Two-sided bounds on the ionization energies of HSeN

HSeN lies in the yz plane, with z pointing from Se to N and H on the +y side. It has Se–H = 1.56 Å, Se–N = 1.66 Å and ∠HSeN = 108°. Ĥ is the Coulomb Hamiltonian of 12 electrons (30 more are frozen) in 9 orbitals: 12a′² 13a′² 14a′² 15a′² 5a″² 16a′² of Hartree–Fock (RHF) in cc-pVDZ, and the 3 virtual combinations closest to the STO-3G space. Its rounded integrals define a finite-basis problem, not the continuum one. Energies are in eV, with totals counted from E(RHF) = −2454.709 Eh. The Fock levels are 12a′ −31.27 (56% on N), 13a′ −22.31 (56% on Se), 14a′ −15.40 (43% on Se), 15a′ −13.42 (62% on N), 5a″ −11.84 (79% on Se), 16a′ −10.47 (64% on N), 6a″ 3.58 (79% on N), 17a′ 7.73 (48% on Se) and 18a′ 10.81 (55% on Se). Percentages are uncertified weights of orbitals on atoms and, below, of vectors in excitations i → a of the RHF determinant (only the largest are listed).

ψ is the lowest of 1316 ¹A′ states (in Cs). Bound the vertical ionization energies I₁ ≤ I₂ ≤ …, counted within each symmetry, to ²A′ and ²A″ states of HSeN⁺ in the same orbitals, with trial spaces of up to n + 1 holes and n particles (1h, 2h1p, …) and sharp floors under higher levels. Bounds are rounded outwards. Widths are taken from the printed bounds; other table entries, intermediate steps and diagnostics use unrounded values.

As exceptions, the intervals for I + ε and comparisons between bounds come from the printed numbers. In the tables, the Ritz value θ₁ is an upper bound, and so is rounded up.

A converged Temple bound fixes ψ's energy at −2.6764. Counted from there, Ritz values θ_j are upper bounds on I_j. Let W be the Gram matrix of their residuals, with W₁₁ = σ₁². Let β_m be level m + 1, rounded down after an untimed diagonalization and proved by a Cholesky factorization, so that I_(m+1) ≥ β_m. If θ_m < β_m, the eigenvalues of the m×m matrix θ_j δ_jk − W_jk/√((β_m − θ_j)(β_m − θ_k)) are lower bounds on I₁ to I_m (Lehmann; Temple for m = 1).

²A′ has 3080 states, beginning with 70% 16a′ hole, 69% 15a′ hole, 69% 5a″ 16a′ → 6a″ and 50% 14a′ hole, and β₁ = 11.69, β₂ = 12.88 and β₃ = 13.82. The bare 16a′ hole has θ = 10.466 + 2.676, and 39% of its variance is from 2h1p terms; its largest part is 10% 15a′ 5a″ 16a′ → 6a″ 18a′. At 4h3p, θ₁ = 8.479, θ₂ = 11.774, W₁₁ = 5.516, W₂₂ = 4.482 and |W₁₂| = 0.2123. Temple gives I₁ ≥ 8.479 − 5.516/(11.69 − 8.479) ≈ 6.76. For m = 2 the diagonal is 8.479 − 5.516/4.401 = 7.23 and 11.774 − 4.482/1.106 = 7.72, and the coupling 0.2123/√(4.401×1.106) = 0.0962, so I₁ ≥ 7.20 and I₂ ≥ 7.74.
space | size | ms | θ₁ | σ₁ | I₁ ≥ (m = 1) | I₁ ≥ (m = 2) | I₁ ≥ (m = 3) | I₂ without β₁
1h | 5 | 27 | 13.15 | 11.2 | – | – | – | ≤ 16.10
2h1p | 67 | 29 | 10.50 | 8.53 | −50.61 | – | – | ≤ 13.67
3h2p | 422 | 41 | 8.81 | 4.46 | 1.91 | −11.27 | −172 | [3.95, 12.11]
4h3p | 1322 | 340 | 8.48 | 2.35 | 6.76 | 7.20 | 7.44 | [8.88, 11.78]
5h4p | 2411 | 2300 | 8.40 | 0.757 | 8.21 | 8.26 | 8.28 | [11.42, 11.71]
6h5p | 2965 | 5300 | 8.386 | 0.288 | 8.360 | 8.367 | 8.370 | [11.671, 11.697]
At 4h3p, m = 3 is 1.7 times as tight as Temple. At 3h2p, m = 3 is 26 times looser than Temple.

²A″ has 2968 states, beginning with 79% 16a′² → 6a″, 87% 5a″ hole, 78% 15a′ 16a′ → 6a″ and 74% 15a′ 16a′ → 6a″, and β₁ = 12.14, β₂ = 13.77 and β₃ = 14.22. The bare 5a″ hole has θ = 11.837 + 2.676, and 14% of its variance is from 2h1p terms; its largest part is 8.5% 15a′ 5a″² → 6a″ 18a′. At 4h3p, Temple gives I₁ ≥ 11.357 − 2.379²/(12.14 − 11.357) ≈ 4.12.
space | size | ms | θ₁ | σ₁ | I₁ ≥ (m = 1) | I₁ ≥ (m = 2) | I₁ ≥ (m = 3) | I₂ without β₁
1h | 1 | 9 | 14.52 | 8.70 | – | – | – | –
2h1p | 47 | 29 | 13.66 | 8.62 | – | – | – | ≤ 14.06
3h2p | 382 | 44 | 12.12 | 4.83 | −893 | −11.88 | – | [7.19, 12.40]
4h3p | 1282 | 350 | 11.36 | 2.38 | 4.12 | 9.00 | −12.49 | [9.80, 12.22]
5h4p | 2335 | 2700 | 11.26 | 0.950 | 10.23 | 10.89 | 10.94 | [12.01, 12.15]
6h5p | 2873 | 5000 | 11.244 | 0.283 | 11.153 | 11.211 | 11.216 | [12.133, 12.147]
At 6h5p, m = 3 is 3.2 times as tight as Temple. At 4h3p, m = 3 is 3.3 times looser than Temple.

The best bounds, including those from β, compare with Koopmans' theorem (ε is the Fock level, as rounded) as follows, for the distinct tabulated levels enclosed to within 2 eV:
state | largest part | I | width/I | Koopmans' −ε | I + ε
1 ²A′ | 70% 16a′ hole | [8.370, 8.386] | 0.19% | 10.47 | [−2.100, −2.084]
1 ²A″ | 79% 16a′² → 6a″ | [11.216, 11.244] | 0.25% | – | –
2 ²A′ | 69% 15a′ hole | [11.69, 11.697] | 0.060% | 13.42 | [−1.730, −1.723]
2 ²A″ | 87% 5a″ hole | [12.14, 12.147] | 0.058% | 11.84 | [0.300, 0.307]

So 2 ²A′ lies at least 0.443 eV below 2 ²A″, against Koopmans' order.